The saturation field of a Heisenberg magnet on an infinite decorated chain of three sites per cell

Site i has spin sᵢ and spin vector Sᵢ (ħ = 1). H is the sum of h over all shifts of the site numbers by multiples of 3. When −BΣᵢ Sᵢᶻ is added, the fully polarized state is a ground state exactly when B ≥ B*. Enclose B* for
  (a) h = 2S₁·S₂ + S₁·S₃ + S₁·S₄ + 2S₂·S₅ + S₃·S₄, with all spins 1/2
  (b) h = S₁·S₂ + S₁·S₃ + S₁·S₄ + S₂·S₅ + S₃·S₄, with all spins 1
  (c) h = 3S₁·S₂ + S₁·S₃ + 3S₁·S₄ + 3S₂·S₅ + 3S₃·S₄, with all spins 1/2
  (d) h = 2S₁·S₂ + S₁·S₃ + 2S₁·S₄ + S₂·S₅ + S₃·S₄, with spin 2 on site 1; 3/2 on sites 2 and 3

Bounds are rounded outwards (lower ones down, upper ones up). Percentages come from the rounded numbers as printed.

(a) Put nᵢ = sᵢ − Sᵢᶻ ≥ 0 and let J be the couplings. Counted from the polarized state, the energy is Σ Jnᵢnⱼ + Σ (B − Σⱼ Jsⱼ)nᵢ plus the transverse exchange. With |A|² = A†A, that exchange is the cross part of W/2, where
  W = (1/4)|2S₁⁺ + S₂⁺|² + (1/4)|3S₁⁺ + 2S₂⁺|² + 2|S₂⁺ + S₅⁺|² + |S₁⁺ + S₃⁺ + S₄⁺|² + translates.
The rest of W is Σ κᵢSᵢ⁻Sᵢ⁺, and Sᵢ⁻Sᵢ⁺ = nᵢ(2sᵢ + 1 − nᵢ) ≤ 2sᵢnᵢ. Both W and Σ Jnᵢnⱼ are nonnegative and can be dropped. So no number of flips lowers the energy once B ≥ Σⱼ Jsⱼ + κᵢsᵢ at every site:
site | Σⱼ Jsⱼ | κᵢ | field
1 | 3 | 1 + 9/4 + 1 + 1 = 21/4 | 45/8
2 | 3 | 1/4 + 1 + 2 + 2 = 21/4 | 45/8
3 | 1 | 1 | 3/2
So B* ≤ 45/8.

One magnon, made by Σ uᵢSᵢ⁻, lowers the energy if B < Σ Jsᵢsⱼ(uᵢ − uⱼ)²/Σ sᵢuᵢ². With u = (−2, 3, 0), changing sign from cell to cell,
  B* ≥ [(1/2)·5² + (1/2)·2² + (1/4)·4² + (1/2)·6²]/[(1/2)·2² + (1/2)·3²] = 73/13 ≥ 5.6153.

Hence 5.6153 ≤ B* ≤ 5.625, a gap of 0.17% of the lower bound.

(b) Now
  W = (2/7)|S₁⁺ + 2S₂⁺|² + (1/7)|S₁⁺ + 3S₂⁺|² + |S₂⁺ + S₅⁺|² + |S₁⁺ + S₃⁺ + S₄⁺|² + translates.
It is enough that B reach these fields:
site | Σⱼ Jsⱼ | κᵢ | field
1 | 5 | 2/7 + 1/7 + 1 + 1 = 17/7 | 52/7
2 | 3 | 8/7 + 9/7 + 1 + 1 = 31/7 | 52/7
3 | 2 | 1 | 3
So B* ≤ 52/7.

With u = (5, −2, 0), changing sign from cell to cell,
  B* ≥ [7² + 2·5² + 10² + 4²]/[5² + 2²] = 215/29 ≥ 7.4137.

Hence 7.4137 ≤ B* ≤ 7.4286, a gap of 0.20% of the lower bound.

(c) Now
  W = (3/2)|S₁⁺ + 2S₂⁺|² + 2|S₁⁺ + S₄⁺|² + 3|S₂⁺ + S₅⁺|² + (1/2)|4S₃⁺ + S₄⁺|² + |S₁⁺ + S₃⁺ + S₄⁺|² + translates.
It is enough that B reach these fields:
site | Σⱼ Jsⱼ | κᵢ | field
1 | 13/2 | 3/2 + 2 + 2 + 1/2 + 1 + 1 = 8 | 21/2
2 | 9/2 | 6 + 3 + 3 = 12 | 21/2
3 | 2 | 8 + 1 = 9 | 13/2
So B* ≤ 21/2.

With u = (7, −4, 1), changing sign from cell to cell,
  B* ≥ [(3/4)·11² + (1/4)·6² + (3/4)·14² + (3/2)·8²]/[(1/2)·7² + (1/2)·4² + (1/2)·1²] = 457/44 ≥ 10.3863.

Hence 10.3863 ≤ B* ≤ 10.5, a gap of 1.1% of the lower bound.

(d) Now
  W = (1/2)|S₁⁺ + 4S₂⁺|² + |S₁⁺ + S₄⁺|² + |S₂⁺ + S₅⁺|² + |S₁⁺ + S₃⁺ + S₄⁺|² + translates.
It is enough that B reach these fields:
site | Σⱼ Jsⱼ | κᵢ | field
1 | 14 | 1/2 + 1 + 1 + 1 + 1 = 9/2 | 23
2 | 7 | 8 + 1 + 1 = 10 | 22
3 | 4 | 1 | 11/2
So B* ≤ 23.

With u = (3, −1, 0), changing sign from cell to cell,
  B* ≥ [6·4² + 6·3² + 8·6² + (9/4)·2²]/[2·3² + (3/2)·1²] = 298/13 ≥ 22.9230.

Hence 22.9230 ≤ B* ≤ 23, a gap of 0.34% of the lower bound.